Local-energy lower bounds in the S sector of charges −1, −1, +2 with masses 4, 1, 2

Particles 1, 2 and 3 have charges −1, −1, +2 and masses 4, 1, 2, and move in continuous space. With ħ = 1,
H = p₁²/8 + p₂²/2 + p₃²/4 − 2/r₁ − 2/r₂ + 1/r₁₂,
where r₁ and r₂ are measured from particle 3 and p₃ = −p₁ − p₂.
The S sector has L = 0 and even parity. Its continuum starts at E∞ = −8/3, the 1s energy of the pair (1, 3), whose reduced mass is 4/3. Bound the bottom E₁ of its spectrum from below without knowing any higher level, with gaps relative to the binding energy B = E∞ − E₁.

Bounds and the final range are rounded outwards (lower ends down, upper ends up). Gaps come from the printed numbers.

Barta's inequality. Take φ = exp(−S), which needn't be normalizable. Writing ψ = φf gives ⟨H⟩ = ∫ |φ|² Σᵢ|∇ᵢf|²/(2mᵢ) + ⟨Hφ/φ⟩, so E₁ is at least the infimum of the local energy Hφ/φ = V + Σᵢ(ΔᵢS − |∇ᵢS|²)/(2mᵢ). The poles of the potential V cancel if S's slope in each distance is exactly that pair's reduced mass times its attraction, here (4/3) × 2, (2/3) × 2 and −0.8 × 1. That gives S₀ = (8/3)r₁ + (4/3)r₂ − 0.8r₁₂ and, with θᵢ the angle at particle i,
Hφ/φ = −4.4 + (8/15) cos θ₁ + (16/15) cos θ₂ − (16/9) cos θ₃.
This is least on a straight line, since a stationary triangle would need all three cosines' coefficients to share a strict sign. With particle 1, 2 or 3 in the middle it is −254/45, −302/45 or −46/45, so E₁ ≥ −302/45. Dropping the repulsion and p₃² gives −10, which is worse. From above, 140 Hylleraas terms give E₁ ≤ −3.1250, which sets the scale B ≈ 0.4583.

Cubic corrections. Take S = S₀ + P/(ℓ² + r₁² + r₂²) with ℓ = 2, where the cubic P leaves those slopes unchanged wherever two particles meet. Hφ/φ is concave in P, so the best P solves a convex problem. Its terms were dropped one at a time, always the one least missed on a sample of triangles. The table admits them in the reverse order, and gives the best bound so far:
term added | E₁ ≥ | gap/B
r₁₂² | −302/45 | 7.8
r₁(r₂² − r₁₂²) | −5.65 | 5.5
r₂³ | −4.91 | 3.9
r₁³ | −4.75 | 3.5
r₂(r₁² − r₁₂²) | −4.71 | 3.5
r₁₂³ | −4.54 | 3.1
[r₁r₂(r₁ + r₂ − r₁₂) + r₁₂(r₁² + r₂²)/2] | −4.24 | 2.4
r₂² | −4.15 | 2.2
r₁₂(r₁² − r₂²) | −4.091 | 2.1
r₁² | −4.048 | 2.0
With all the terms, ℓ = 0.4 gives −4.44, ℓ = 0.8 gives −4.17 and ℓ = 4 gives −4.53.

Certificates. Clearing denominators turns Hφ/φ − E into a polynomial of degree 11, and its Bernstein coefficients are checked to be nonnegative on boxes of size and shape that cover all triangles, however large. With P's coefficients rounded, which can cost a little,
P = 1.2r₁₂² − 0.93r₁(r₂² − r₁₂²) proves E₁ ≥ −5.65;
P = 2.5r₁₂² − 0.75r₁³ − 0.42r₂³ − 0.32r₁(r₂² − r₁₂²) proves E₁ ≥ −4.76;
P = 0.623r₂² + 2.52r₁₂² − 2.16r₁³ − 1.36r₂³ − 0.955r₁₂³ − 0.899r₁(r₂² − r₁₂²) − 1.33r₂(r₁² − r₁₂²) + 0.466r₁₂(r₁² − r₂²) + 1.51[r₁r₂(r₁ + r₂ − r₁₂) + r₁₂(r₁² + r₂²)/2] proves E₁ ≥ −4.098. On a few triangles, the local energy of S₀ compares as follows with that for the last P, whose three parts use the unrounded slopes:
r₁, r₂, r₁₂ | Hφ/φ for S₀ | S's three slopes | V | terms linear in S | quadratic term | Hφ/φ
0.7, 1.4, 0.7 | −5.64 | 2.45, 0.663, 0.0212 | −2.86 | 3.11 | −3.40 | −3.15
0.7, 1.4, 2.1 | −1.02 | 2.55, 0.698, 0.455 | −3.81 | 2.63 | −2.65 | −3.83
1.4, 0.7, 0.7 | −6.71 | 1.31, 1.41, 0.168 | −2.86 | 4.26 | −2.87 | −1.47
1.4, 2.1, 2.8 | −2.66 | 2.10, 0.324, 0.508 | −2.024 | 0.557 | −2.144 | −3.611
1.4, 7, 7 | −3.48 | 3.00, −0.158, 0.0117 | −1.5714 | 1.5175 | −3.3724 | −3.4263
2.1, 2.8, 3.5 | −3.23 | 1.86, 0.279, 0.468 | −1.38 | 0.21 | −1.73 | −2.90
3.5, 1.4, 2.8 | −5.40 | 0.417, 1.55, 0.728 | −1.64 | 1.96 | −2.13 | −1.81
4.2, 5.6, 7 | −3.23 | 2.01, 0.351, 0.0890 | −0.69 | 0.04 | −1.66 | −2.31

What holds the cubic bound down at ℓ = 2. The dual optimum (uncertified) is a distribution over the triangles where Hφ/φ is least. Each row merges nearby triangles and shows the heaviest:
weight | r₁, r₂, r₁₂
46% | 0.84, 1.48, 1.98
21% | 0.380, 0.380, ≈ 0 (flat)
18% | 0.11, 1.01, 0.90 (flat)
8% | infinitely large, as 1.00 : 1.00 : ≈ 0 (flat)
3% | infinitely large, as 1.00 : ≈ 0 : 1.00 (flat)
2% | infinitely large, as ≈ 0 : 1.00 : 1.00 (flat)
2% | all others

Higher degrees. Take S = S₀ + P/(ℓ² + r₁² + r₂²)ⁿ, with P of degree 2n + 1 and ℓ from a coarse scan:
n | coefficients | ℓ | E₁ ≥ | gap/B | seconds
1 | 10 | 2 | −4.048 | 2.0 | 0.9
2 | 40 | 1 | −3.229 | 0.23 | 6
3 | 98 | 0.8 | −3.1417 | 0.036 | 50
So −3.1417 ≤ E₁ ≤ −3.1250. The binding energy lies between 0.4583 and 0.4751.